Contact forces on a line: energy bounds for AAAAABB with masses 6 : 1

Particles on a continuous line, at zero total momentum, have H = Σpᵢ²/2mᵢ − Σgᵢⱼ δ(xᵢ − xⱼ), with ħ = 1, masses m_A = 6 and m_B = 1, and couplings g_AA = 1, g_AB = 2 and g_BB = 3. Like particles are bosons. Bound the bottom E of the spectrum of AAAAABB, and test its stability.

Bounds given as decimals are rounded outwards (lower ones down, upper ones up), and decimal values of ε down. Percentages come from the printed numbers.

Pairs. If the kinetic energy is shared out as Σaᵢⱼpᵢⱼ², with pᵢⱼ conjugate to xᵢ − xⱼ, each attractive pair contributes at least −g²/4a. With μ the reduced mass, the naive a = 1/(12μ) drops the pairs' overall motion, and Hall and Post's a = (mᵢ + mⱼ)/(2μΣm) does not. Their optimized version also mixes spectators' momenta into each pᵢⱼ (particles are numbered alphabetically). Percentages are gaps to the best upper bound, relative to its size.
The attractive pairs AA, AB and BB get a = (1/36, 7/72, 1/6) and E ≥ 10 × (−9) + 10 × (−72/7) − 27/2 = −2889/14 (111%), or a = (1/16, 49/384, 1/16) and E ≥ 10 × (−4) + 10 × (−384/49) − 36 = −7564/49 (58%). With p₁₂ = (p₁ − p₂)/2, p₁₆ = (p₁ − p₆)/2 + (6/25)(p₂ + p₃ + p₄ + p₅) + (11/50)p₇ and p₆₇ = (p₆ − p₇)/2, the shares can be a = (0.051211, 0.14288, 0.25925), rounded down, and E ≥ −127.49 (31%).

Orderings. Cut space into the orderings of the particles, and split each contact's g into shares y and y′ for the two orderings that meet there. In one ordering, give the particles numbers u that step up by y from left to right. Completing the squares |∂ᵢΨ + 2mᵢuᵢΨ|², with Σmu shifted to 0, absorbs those shares and leaves the energy ε = −2[Σmu² − (Σmu)²/Σm], so E ≥ min ε. One choice is y = g/2. Another is Barta's, 2mᵢuᵢ = −∂ᵢ ln ψ for ψ = exp(−Σκᵢⱼ|xᵢ − xⱼ|) with κ = μg, and then ε is ψ's local energy. Mirror images are counted together.
Here κ = 3 (AA), 12/7 (AB) and 3/2 (BB).
ordering | ε for y = g/2 | 2mu from ψ | its ε
AAAAABB | −3879/64 | −108/7, −66/7, −24/7, 18/7, 60/7, 99/14, 141/14 | −110.62
AAAABAB | −439/4 | −108/7, −66/7, −24/7, 18/7, 51/14, 12, 141/14 | −98.13
AAAABBA | −12855/64 | −108/7, −66/7, −24/7, 18/7, 51/14, 93/14, 108/7 | −77.32
AAABAAB | −8503/64 | −108/7, −66/7, −24/7, 3/14, 6, 12, 141/14 | −2631/28
AAABABA | −3439/16 | −108/7, −66/7, −24/7, 3/14, 6, 93/14, 108/7 | −73.15
AAABBAA | −17343/64 | −108/7, −66/7, −24/7, 3/14, 45/14, 66/7, 108/7 | −60.66
AABAAAB | −2079/16 | −108/7, −66/7, −45/14, 0, 6, 12, 141/14 | −98.13
AABAABA | −12991/64 | −108/7, −66/7, −45/14, 0, 6, 93/14, 108/7 | −77.32
AABABAA | −250 | −108/7, −66/7, −45/14, 0, 45/14, 66/7, 108/7 | −1815/28
ABAAAAB | −6463/64 | −108/7, −93/14, −6, 0, 6, 12, 141/14 | −110.62
ABAAABA | −165 | −108/7, −93/14, −6, 0, 6, 93/14, 108/7 | −89.81
BAAAAAB | −46 | −141/14, −12, −6, 0, 6, 12, 141/14 | −131.44
Halving is limited by AAABBAA, where u = (0, 1/2, 1, 2, 7/2, 9/2, 5) and E ≥ −2[1181/4 − (143/2)²/32] = −17343/64 (178%). Barta's choice is limited by BAAAAAB, and gives E ≥ −131.44 (35%).

Best shares. Maximizing min ε, with y + y′ ≥ g at each contact, is a convex problem, whose solution is rounded here. The last column compares its multipliers with the orderings' probabilities in the best one-term trial state, each rounded so that they add up to 1.
ordering | y | ε | probability
AAAAABB | 0.5, 0.5, 0.5, 0.5, 2.46, 1.5 | −98.72 | 0.181 / 0.170
AAAABAB | 0.5, 0.5, 0.5, 1.56, −0.46, 3.29 | −98.08 | 0.117 / 0.118
AAAABBA | 0.5, 0.5, 0.5, 1.5, 1.5, −1.29 | −98.94 | 0.049 / 0.062
AAABAAB | 0.5, 0.5, 0.66, 0.44, 0.5, 3.28 | −98.60 | 0.103 / 0.103
AAABABA | 0.5, 0.5, 0.61, 0.5, 2.36, −1.28 | −98.33 | 0.044 / 0.054
AAABBAA | 0.5, 0.5, 0.56, 1.5, −0.36, 0.5 | −98.77 | 0.035 / 0.046
AABAAAB | 0.5, −0.24, 1.34, 0.5, 0.5, 3.25 | −98.81 | 0.105 / 0.103
AABAABA | 0.5, −0.29, 1.39, 0.5, 2.34, −1.25 | −98.27 | 0.046 / 0.054
AABABAA | 0.5, −0.34, 1.44, 1.44, −0.34, 0.5 | −98.78 | 0.019 / 0.023
ABAAAAB | −1.14, 2.24, 0.5, 0.5, 0.5, 3.19 | −98.56 | 0.129 / 0.121
ABAAABA | −1.19, 2.29, 0.5, 0.5, 2.29, −1.19 | −98.58 | 0.029 / 0.031
BAAAAAB | 3.14, 0.5, 0.5, 0.5, 0.5, 3.14 | −98.56 | 0.143 / 0.115
So E ≥ −98.94, and with six decimals in y, E ≥ −98.57 (0.98%, 0.1 s).

Upper bounds. The state exp(−Σ c × gap between neighbours) is continuous if each rate c depends only on the two groups that the gap separates, and an ordering then has weight Π1/c, as does its mirror image.
Barta's ψ has c = 108/7 (A|AAAABB), 141/14 (B|AAAAAB), 174/7 (AA|AAABB), 309/14 (AB|AAAAB), 120/7 (BB|AAAAA), 198/7 (AAA|AABB), 393/14 (AAB|AAAB) and 180/7 (ABB|AAAA), and the weighted mean of its unrounded ε gives E ≤ −95.79. Rates (17, 8.9, 27, 23, 16, 30, 30, 26) give −97.29, and a sum of six such terms gives −97.61 (6.5 s).

Result. The same method bounds the fragments, whose energies are the break-up thresholds. For the whole cluster, −98.57 ≤ E ≤ −97.61. The thresholds obey E(AAAABB) ≥ −62.68, E(AAAAAB) ≥ −57.94, E(AAABB) + E(AA) ≥ −38.08 and E(AAAAB) + E(AB) ≥ −35.26, and the rest are no lower than the last, so AAAAABB is stable by at least 34.